Bottom of the lowest band, from local energies, in a tetragonal lattice with space group P4₂/nmc

A particle in the infinite continuum has H = −∇² + V, where

V = −0.3 C₁ + 0.3 C₂
C₁ = sin x sin z − sin y sin z
C₂ = cos 2x cos z − cos 2y cos z

The coordinates are the phases bᵢ·r of the cell's reciprocal basis, so ∇² = ∂x² + ∂y² + 0.75∂z², with energies in units of ħ²b₁²/2m. Reciprocal vectors G = (h, j, l) have integer entries, and |G|² = h² + j² + 0.75l². Bound the least energy E₀, which is measured from V's mean.

Bounds and percentage ranges are rounded outwards (lower limits down, upper ones up). Percentages come from the printed numbers.

Term by term V ≥ −(0.3×2 + 0.3×2) = −1.2, and subdividing the cell proves V ≥ v = −0.681. To improve on E₀ ≥ −0.681, write H = (∇ + ∇S)†·(∇ + ∇S) + ε, with S real and periodic. Here ε = V + ∇²S − |∇S|² is the local energy of exp(−S). The first term is nonnegative and annihilates exp(−S), so min ε ≤ E₀ ≤ max ε (Barta).

Build S from C₁ and C₂. Each symmetrized wave C below has −∇²C = tC, so its coefficient in ∇Cᵢ·∇Cⱼ is that in CᵢCⱼ times (tᵢ + tⱼ − t)/2.

wave | t | size at most
C₁ | 1.75 | 2
C₂ | 4.75 | 2
C₃ = sin x sin y | 2 | 1
C₄ = cos 2z | 3 | 1
C₅ = cos 2x + cos 2y | 4 | 2
C₆ = sin x sin 2z + sin y sin 2z | 4 | 2
C₇ = sin x sin y cos 2z | 5 | 1
C₈ = cos 2x cos 2z + cos 2y cos 2z | 7 | 2
C₉ = cos 2x cos 2y | 8 | 1
C₁₀ = cos 2x sin y sin 2z + sin x cos 2y sin 2z | 8 | 2
C₁₁ = cos 2x cos 2y cos 2z | 11 | 1
C₁₂ = sin 3x sin 2z + sin 3y sin 2z | 12 | 2
C₁₃ = cos 4x + cos 4y | 16 | 2
C₁₄ = cos 4x cos 2z + cos 4y cos 2z | 19 | 2

C₁² = 1/2 − C₃ − (1/2) C₄ − (1/4) C₅ + C₇ + (1/4) C₈, so |∇C₁|² = 7/8 − (3/4) C₃ − (1/8) C₄ + (1/16) C₅ − (3/4) C₇ − (7/16) C₈
C₁C₂ = −(1/4) C₆ − (1/2) C₁₀ + (1/4) C₁₂, so ∇C₁·∇C₂ = −(5/16) C₆ + (3/8) C₁₀ − (11/16) C₁₂
C₂² = 1/2 + (1/2) C₄ − C₉ − C₁₁ + (1/4) C₁₃ + (1/4) C₁₄, so |∇C₂|² = 19/8 + (13/8) C₄ − (3/4) C₉ + (3/4) C₁₁ − (13/16) C₁₃ − (19/16) C₁₄

For S = s₁C₁ + s₂C₂, ε has mean −0.875 s₁² − 2.375 s₂², and its terms include C₁ times −0.3 − 1.75 s₁ and C₂ times 0.3 − 4.75 s₂.

The coefficients −6/35 and 6/95 would make ∇²S cancel V. Tuned for a term-by-term estimate, S = −0.17 C₁ + 0.063 C₂ gives
ε = −0.034713875 − 0.0025 C₁ + 0.00075 C₂ + 0.021675 C₃ − 0.002837125 C₄ − 0.00180625 C₅ − 0.00669375 C₆ + 0.021675 C₇ + 0.01264375 C₈ + 0.00297675 C₉ + 0.0080325 C₁₀ − 0.00297675 C₁₁ − 0.01472625 C₁₂ + 0.0032248125 C₁₃ + 0.0047131875 C₁₄.
The waves add up to at most 0.16233 in size, so E₀ ≥ −0.1971.

Tuned for the true minimum, S = −0.16 C₁ + 0.06 C₂ gives
ε = −0.03095 − 0.02 C₁ + 0.015 C₂ + 0.0192 C₃ − 0.00265 C₄ − 0.0016 C₅ − 0.006 C₆ + 0.0192 C₇ + 0.0112 C₈ + 0.0027 C₉ + 0.0072 C₁₀ − 0.0027 C₁₁ − 0.0132 C₁₂ + 0.002925 C₁₃ + 0.004275 C₁₄.
At (π/2, 3π/2, 0), ε ≈ −0.0768, and subdivision proves −0.0867 ≤ ε ≤ 0.041 everywhere.

Since min ε is concave in S, it can be maximized numerically, and then proved by subdivision. The listed waves join S in order of their terms' sizes in the last ε above. The shortfall is measured from the upper end of −0.035197 ≤ E₀ ≤ −0.035196, which Ritz's method and a Schur complement give in 629 fully symmetric functions (the ground state is positive, so it has that symmetry).

waves in S | rounded coefficients of C₁, C₂ | E₀ ≥ | relative shortfall | time
C₁ and C₂ | −0.16, 0.060 | −0.0863 | 145% | 0.3 s
+ C₈, C₁₂ | −0.16, 0.061 | −0.0731 | 108% | 0.3 s
+ C₃, C₇, C₁₀ | −0.17, 0.063 | −0.0535 | 52% | 0.6 s
+ C₄, C₅, C₆, C₉, C₁₁, C₁₃, C₁₄ | −0.17, 0.063 | −0.0388 | 10% | 0.8 s
+ 14 more from the previous row's ε | −0.17, 0.063 | −0.03565 | 1.3% | 1.0 s

Add one wave to C₁ and C₂ and optimize again, for six of the twelve others. C₃ with a rounded coefficient of 0.0097 gives E₀ ≥ −0.0729 (removing 26% of the shortfall), C₆ with 0.0039 gives −0.0848 (2.9%), C₇ with 0.0064 gives −0.0768 (19%), C₈ with 0.0040 gives −0.0771 (18%), C₁₀ with 0.00086 gives −0.0849 (2.7%) and C₁₂ with −0.00022 gives −0.0849 (2.7%).

Second-order perturbation theory gives −0.3²×(1/2)/1.75 − 0.3²×(1/2)/4.75 ≈ −0.035188, which is provably too high, by 0.022% to 0.026% of |E₀|.